Casimir bounds for V₇ as a 7-site fragment of the face-centred cubic lattice

All 7 sites are V⁴⁺ (s = 1/2). H = Σ J Sᵢ·Sⱼ over 11 bonds (model values, cm⁻¹):
J = 200 on 1–2, 1–3, 3–4, 3–5, 3–6, 4–5, 4–7, 5–6, 5–7, 6–7
J = 40 on 2–4
Bound E₀, the lowest of its 128 energies, by splitting H into solvable pieces.

Bounds are rounded outwards (lower ones down, upper ones up). Gaps, the slack and its shares come from the printed numbers.

If H is a sum of pieces, E₀ is at least the sum of their lowest eigenvalues. S(A) sums the spins on the sites A, so S(A)² = Σ s(s+1) + 2Σ Sᵢ·Sⱼ. Two such spins of sizes a and b, coupled to c (written a ⊗ b → c), have S(A)·S(B) = [c(c+1) − a(a+1) − b(b+1)]/2.

Minimizing each bond, E₀ ≥ −10×200×(1/2)×(1/2 + 1) − 40×(1/2)×(1/2 + 1) = −1530. That would need S₃·S(1,4,5,6) = −4×0.75 = −3, below its minimum −1.5.

A star is a site with some of its neighbours. A linear program shares the couplings among stars:
  40 S₄·S(2,3,5,7) ≥ −40×(1/2)×(2 + 1) = −60
  100 S₅·S(3,4,6,7) ≥ −100×(1/2)×(2 + 1) = −150
  100 S₃·S(4,5,6) ≥ −100×(1/2)×(3/2 + 1) = −125
  60 S₄·S(3,5,7) ≥ −60×(1/2)×(3/2 + 1) = −75
  100 S₆·S(3,5,7) ≥ −100×(1/2)×(3/2 + 1) = −125
  100 S₇·S(4,5,6) ≥ −100×(1/2)×(3/2 + 1) = −125
  200 S₁·S(2,3) ≥ −200×(1/2)×(1 + 1) = −200
Pairs in several pieces get their full J: 100 + 60 + 40 = 200 on 3–4, 4–5, 4–7; 2×100 = 200 on 3–5, 3–6, 5–6, 5–7, 6–7. So E₀ ≥ −60 − 150 − 125 − 75 − 125 − 125 − 200 = −860. No weights do better: ⟨Sᵢ·Sⱼ⟩ = −0.75 on 1–2; −0.25 on 1–3, 2–4, 3–5, 4–7, 5–6; −0.5 on 3–4, 3–6, 4–5, 5–7, 6–7 obeys all such inequalities at this energy. But it makes S(3,4,5)² = 2.25 + 2×(−2×0.5 − 0.25) = −0.25, below its minimum 0.75.

Adding triangles:
  40 S₄·S(2,3,7) ≥ −40×(1/2)×(3/2 + 1) = −50
  200 S₁·S(2,3) ≥ −200×(1/2)×(1 + 1) = −200
  50 S(3,4,5)² ≥ 50×(1/2)×(3/2) = 37.5
  50 S(3,5,6)² ≥ 50×(1/2)×(3/2) = 37.5
  60 S₄·S(3,7) ≥ −60×(1/2)×(1 + 1) = −60
  50 S(4,5,7)² ≥ 50×(1/2)×(3/2) = 37.5
  50 S(5,6,7)² ≥ 50×(1/2)×(3/2) = 37.5
  100 S₆·S(3,7) ≥ −100×(1/2)×(1 + 1) = −100
Pairs in several pieces get their full J: 100 + 60 + 40 = 200 on 3–4, 4–7; 2×100 = 200 on 3–5, 3–6, 4–5, 5–6, 5–7, 6–7. Subtract the squares' s(s+1) terms, 600×0.75 = 450. So E₀ ≥ −50 − 200 + 37.5 + 37.5 − 60 + 37.5 + 37.5 − 100 − 450 = −710. Bicliques such as S(3,7)·S(4,5,6) gain nothing.

S(A)², S(B)² and S(A)·S(B) commute, so mixed pieces are solvable too, bonded or not:
  26 S(1,2,3)·S(4,5,6,7) + 100 S(1,2,3)² + 13 S(4,5,6,7)² is least at 1/2 ⊗ 1 → 1/2: 26×(−1) + 100×0.75 + 13×2 = 75
  −26 S₁·S(4,5,6,7) + 3.5 S(4,5,6,7)² is least at 1/2 ⊗ 1 → 3/2: −26×0.5 + 3.5×2 = −6
  −26 S₂·S(3,5,6,7) + 6.5 S(3,5,6,7)² is least at 1/2 ⊗ 1 → 3/2: −26×0.5 + 6.5×2 = 0
  161 S₃·S(4,5,6,7) + 77 S(4,5,6,7)² is least at 1/2 ⊗ 1 → 1/2: 161×(−1) + 77×2 = −7
  13 S₄·S(2,3,5,7) ≥ −13×(1/2)×(2 + 1) = −19.5
  −174 S₂·S₃ ≥ −174×(1/2)×(1/2) = −43.5
  S₂·S₄ ≥ −(1/2)×(1/2 + 1) = −0.75
  −200 S₃·S₇ ≥ −200×(1/2)×(1/2) = −50
  −187 S₄·S₆ ≥ −187×(1/2)×(1/2) = −46.75
Pairs in several pieces get their full J: 26 − 26 = 0 on 1–4, 1–5, 1–6, 1–7, 2–5, 2–6, 2–7; 200 − 26 − 174 = 0 on 2–3; 26 + 13 + 1 = 40 on 2–4; 161 + 26 + 13 = 200 on 3–4, 3–5, 3–6; 161 + 26 + 13 − 200 = 0 on 3–7; 154 + 26 + 13 + 7 = 200 on 4–5, 4–7, 5–6, 5–7, 6–7; 154 + 26 + 7 − 187 = 0 on 4–6. Subtract the squares' s(s+1) terms, 700×0.75 = 525. So E₀ ≥ 75 − 6 − 7 − 19.5 − 43.5 − 0.75 − 50 − 46.75 − 525 = −623.5.

Any state's mean energy bounds E₀ from above. A collinear state with 2, 3, 7 down frustrates 4–5, 5–6 and gives −8×50 − 10 + 2×50 = −310. In a coupled state Sᵢ acts as gᵢS(A) (projection theorem), with g = 1 at first. Joining A to B adds the energy K times the product S(A)·S(B), where K = Σ J gᵢgⱼ over the bonds between them:
  Align S(2,3) to 1: g = 1/2.
  Align S(4,6) to 1: g = 1/2.
  S₁ with S(2,3), 1/2 ⊗ 1 → 1/2: product (0.75 − 0.75 − 2)/2 = −1, K = 2×200×(1/2) = 200, energy −200; g scales by (0.75 − 1)/0.75 = −1/3 and 4/3.
  S(1,2,3) with S₇, 1/2 ⊗ 1/2 → 1: product (2 − 0.75 − 0.75)/2 = 0.25, K = 0, energy 0; g scales by 1/2 and 1/2.
  S(4,6) with S₅, 1 ⊗ 1/2 → 1/2: product (0.75 − 2 − 0.75)/2 = −1, K = 2×200×(1/2) = 200, energy −200; g scales by (2 − 1)/0.75 = 4/3 and −1/3.
  S(1,2,3,7) with S(4,5,6), 1 ⊗ 1/2 → 1/2: product (0.75 − 2 − 0.75)/2 = −1, K = 40×(1/3)×(2/3) + 2×200×(1/3)×(2/3) + 200×(−1/3)×(1/3) + 2×200×(1/2)×(2/3) + 200×(−1/3)×(1/2) = 1580/9, energy −1580/9.
So E₀ ≤ −2×200 − 1580/9 = −5180/9, with S = 1/2.

method | certified E₀ | relative gap to −590.66
11 bonds | ≥ −1530.00 | 159%
+ 43 stars | ≥ −860.00 | 46%
+ 4 triangles | ≥ −710.00 | 20%
+ 8 bicliques | ≥ −710.00 | 20%
9 pieces as above | ≥ −623.50 | 5.6%
best mixed pieces found (<0.1 s) | ≥ −614.92 | 4.1%
SDP, ⟨O†O⟩ ≥ 0 for O linear in the spins (21 moments, <0.1 s) | ≥ −1002.55 | 70%
SDP, O quadratic (126 moments, <0.1 s) | ≥ −609.82 | 3.2%
collinear | ≤ −310.00 | 48%
coupled | ≤ −575.55 | 2.6%
diagonalization (blocks ≤ 14, <0.1 s) | −590.67 to −590.66 | 0

Uncertified ⟨Sᵢ·Sⱼ⟩ in the ground state (coupled state in brackets): −0.574 (−0.500) on 1–2, −0.394 (−0.500) on 1–3, −0.159 (−0.222) on 2–4, −0.306 (−0.222) on 3–4, 0.184 (0.111) on 3–5, −0.290 (−0.222) on 3–6, −0.467 (−0.500) on 4–5, −0.411 (−0.333) on 4–7, −0.491 (−0.500) on 5–6, 0.236 (0.167) on 5–7, −0.408 (−0.333) on 6–7. The last split's slack, −590.66 + 623.5 = 32.84, divides among its pieces by how far their means in that state (from unrounded correlations) exceed their minima:
piece | mean | minimum | share
161 S₃·S(4,5,6,7) + 77 S(4,5,6,7)² | 1.4 | −7 | 26%
−26 S₁·S(4,5,6,7) + 3.5 S(4,5,6,7)² | 1.2 | −6 | 22%
−200 S₃·S₇ | −44.3 | −50 | 17%
−174 S₂·S₃ | −39.5 | −43.5 | 12%
−26 S₂·S(3,5,6,7) + 6.5 S(3,5,6,7)² | 3.2 | 0 | 10%
13 S₄·S(2,3,5,7) | −17.5 | −19.5 | 6%
26 S(1,2,3)·S(4,5,6,7) + 100 S(1,2,3)² + 13 S(4,5,6,7)² | 76.5 | 75 | 5%
S₂·S₄ | −0.16 | −0.75 | 2%
−187 S₄·S₆ | −46.63 | −46.75 | <0.5%

Diagonalization finds S = 1/2 for the ground state. It puts other total spins, led by 3/2, above −403.10, so at least 187.56 cm⁻¹ higher.